Quantum Max Cut on an octagonal prism

On 16 qubits, hᵢⱼ = (1 − SWAPᵢⱼ)/2 projects on a singlet. Bound the top eigenvalue λ of Σ hᵢⱼ over the 24 edges 1–2, 1–8, 1–9, 2–3, 2–10, 3–4, 3–11, 4–5, 4–12, 5–6, 5–13, 6–7, 6–14, 7–8, 7–15, 8–16, 9–10, 9–16, 10–11, 11–12, 12–13, 13–14, 14–15, 15–16.

Bounds are rounded outwards (lower ones down, upper ones up). Percentages come from the printed bounds, and the share of λ that the matching achieves is rounded down.

Any state's score bounds λ from below. A maximum cut, {1,3,5,7,10,12,14,16} | {2,4,6,8,9,11,13,15}, takes every edge, and scores 24/2 as a product state. Singlets on the matching 1–9, 2–10, 3–11, 4–12, 5–13, 6–14, 7–15, 8–16 leave 1/4 on the other edges, and score 8 + 16/4 = 12.

From above, a star of d edges has Σh ≤ (d+1)/2, so the positive parts of 2⟨h⟩ − 1 form a fractional matching. Its dual, yᵢ + yⱼ ≥ 1 with y = 1 on {2,4,6,8,9,11,13,15} (0 elsewhere), gives λ ≤ (24 + 8)/2 = 16.

Squares of Hermitian operators are nonnegative, and expand by h² = h and {hᵢⱼ, hᵢₖ} = (hᵢⱼ + hᵢₖ − hⱼₖ)/2. Images are under the 32 symmetries generated by (1 2)(3 8)(4 7)(5 6)(9 10)(11 16)(12 15)(13 14), (1 8 7 6 5 4 3 2)(9 16 15 14 13 12 11 10) and (1 9)(2 10)(3 11)(4 12)(5 13)(6 14)(7 15)(8 16).
  (2 − (h₁,₂ + h₁,₈ + h₁,₉))² = 4 − 2(h₁,₂ + h₁,₈ + h₁,₉) − 0.5(h₂,₈ + h₂,₉ + h₈,₉), weight 1, 16 images
The weighted sum is ≥ 0, with constant 16×4 = 64. Dropping non-edges, each coefficient of −h should reach 4:
  16 edges like 1–2: 2×2 = 4
  8 edges like 1–9: 2×2 = 4
So λ ≤ 64/4 = 16.

Diagonalization certifies 15.2832 ≤ λ ≤ 15.2833. Measured from the lower end, the stars are 4.7% off and these squares 4.7%. At level k of a hierarchy, a semidefinite program finds the best sum of squares of degree-k polynomials in Paulis or swaps:
  Pauli level 1 (9 moments): λ ≤ 24.0001, 57% off
  swap level 1 (230 moments, 0.1 s): λ ≤ 15.5244, 1.6% off
  Pauli level 2 (230 moments, 0.4 s): λ ≤ 15.3758, 0.61% off

Uncertified ⟨h⟩ at swap level 1 (in brackets, the top eigenstate), for one edge of each symmetry class: 0.64 (0.61) on 1–2, 0.67 (0.69) on 1–9.

Total spin 8 scores 0. For each lower total spin S, the top eigenvalue, and its bound from swap level 1 with ⟨hS²⟩ = S(S+1)⟨h⟩ imposed:
  S = 7, irrep [15,1], dimension 16 − 1 = 15: 3; bound 3.138
  S = 6, irrep [14,2], dimension 120 − 16 = 104: 5.842; bound 6.225
  S = 5, irrep [13,3], dimension 560 − 120 = 440: 8.392; bound 8.987
  S = 4, irrep [12,4], dimension 1820 − 560 = 1260: 10.580; bound 11.213
  S = 3, irrep [11,5], dimension 4368 − 1820 = 2548: 12.382; bound 12.937
  S = 2, irrep [10,6], dimension 8008 − 4368 = 3640: 13.775; bound 14.231
  S = 1, irrep [9,7], dimension 11440 − 8008 = 3432: 14.726; bound 15.094
  S = 0, irrep [8,8], dimension 12870 − 11440 = 1430: 15.283; bound 15.525
Only S = 0 has a bound reaching λ.

By the printed squares alone, the matching achieves 12/16 ≥ 75.0% of λ.